A particle in a convex octagon

The vertices are A(2, 0), B(7, 0), C(9, 1), D(10, 4), E(8, 6), F(2, 7), G(1, 7) and H(0, 1). Bound the lowest eigenvalue λ of the continuum −∇² with hard walls.

Bounds are rounded outwards (lower ones down, upper ones up), and mean energies are rounded up. Gaps and errors come from the printed bounds.

Each side has a linear function d that vanishes on it, and a point's distance from it is d/|∇d|.

side | function | length | value at (5, 3) | length/distance
AB | d₁ = y | 5 | 3 | 5/3
BC | d₂ = 2y + 7 − x | √5 | 8 | 5/8
CD | d₃ = y + 26 − 3x | √10 | 14 | 5/7
DE | d₄ = 14 − x − y | 2√2 | 6 | 2/3
EF | d₅ = 44 − x − 6y | √37 | 21 | 37/21
FG | d₆ = 7 − y | 1 | 4 | 1/4
GH | d₇ = 6x + 1 − y | √37 | 28 | 37/28
HA | d₈ = x + 2y − 2 | √5 | 9 | 5/9

The area is S = 55.5, the perimeter P = 28.628, and the last column adds up to Q = 7.5615. As 37d₁ + 6d₅ + d₇ = 265, the inradius is R ≤ 265/(37 + 6√37 + √37) ≤ 3.331. With j = 2.4048255… the first zero of J₀, the classical inequalities for convex regions give:

name | inequality | bound
Hersch | λ ≥ (π/2R)² | 0.2223
Makai | λ ≥ (πP/4S)² | 0.1641
Faber–Krahn | λ ≥ πj²/S | 0.3273
Pólya–Szegő | λ ≤ j²Q/2S | 0.3940
Pólya | λ ≤ (πP/2S)² | 0.6566

Next, |∇ψ|² = (1/10)(∂xψ + 3∂yψ)² + (1/10)(3∂xψ − ∂yψ)². The longest chords in these directions are (42/19)×(1, 3) (between A and (80/19, 126/19)) and 3×(3, −1) (between G and D). On a chord t×v, the squared derivative along v costs at least π²/t², so λ ≥ π²(361/17640 + 1/90) ≥ 0.3116.

Barta's bound is the infimum of −∇²φ/φ for a positive φ. With φ = d₁^0.7 d₂^0.3 d₃^0.7 d₄^0.5 d₅^0.5 d₆^0.5 d₇^0.9 d₈^0.3 that ratio is

0.21/d₁² + 1.05/d₂² + 2.1/d₃² + 0.5/d₄² + 9.25/d₅² + 0.25/d₆² + 3.33/d₇² + 1.05/d₈² − 0.84/(d₁d₂) − 0.98/(d₁d₃) + 0.7/(d₁d₄) + 4.2/(d₁d₅) + 0.7/(d₁d₆) + 1.26/(d₁d₇) − 0.84/(d₁d₈) − 2.1/(d₂d₃) + 0.3/(d₂d₄) + 3.3/(d₂d₅) + 0.6/(d₂d₆) + 4.32/(d₂d₇) − 0.54/(d₂d₈) − 1.4/(d₃d₄) + 2.1/(d₃d₅) + 0.7/(d₃d₆) + 23.94/(d₃d₇) + 0.42/(d₃d₈) − 3.5/(d₄d₅) − 0.5/(d₄d₆) + 4.5/(d₄d₇) + 0.9/(d₄d₈) − 3/(d₅d₆) + 3.9/(d₅d₈) − 0.9/(d₆d₇) + 0.6/(d₆d₈) − 2.16/(d₇d₈).

Exact Bernstein coefficients on 25 triangles show it to be at least 0.289. At (5, 3.4), where d = (3.4, 8.8, 14.4, 5.6, 18.6, 3.6, 27.6, 9.8), it is 0.2906. This bound is below Faber–Krahn's.

Crouzeix–Raviart elements prove λ₂ ≥ 0.736, so Temple's bound is mean − variance/(0.736 − mean). The trial states are d₁d₂d₃d₄d₅d₆d₇d₈ times a polynomial. The mean energy and variance below belong to the polynomial that is best for Temple, and Rayleigh's upper bound has its own.

degree | terms | mean | variance | Temple | Rayleigh | gap/Rayleigh | time
0 | 1 | 0.4419 | 0.143 | no bound | 0.4419 | – | 10 ms
1 | 3 | 0.4173 | 0.13024 | 0.0086 | 0.4139 | 98% | 10 ms
2 | 6 | 0.3995 | 0.1165 | 0.0532 | 0.3808 | 86% | 20 ms
4 | 15 | 0.3895 | 0.090544 | 0.1281 | 0.3679 | 65% | 30 ms
6 | 28 | 0.3824 | 0.06394 | 0.2015 | 0.3645 | 45% | 40 ms
8 | 45 | 0.3772 | 0.0480 | 0.2434 | 0.36345 | 33% | 70 ms

Lehmann–Goerisch with 1101 quintic finite-element functions gives 0.3626367 ≤ λ ≤ 0.3626371. Measured from the latter, Temple's error at degree 8 is about 150 times Rayleigh's. At F, with 170.5°, ψ grows as r^1.06, but these polynomials as r².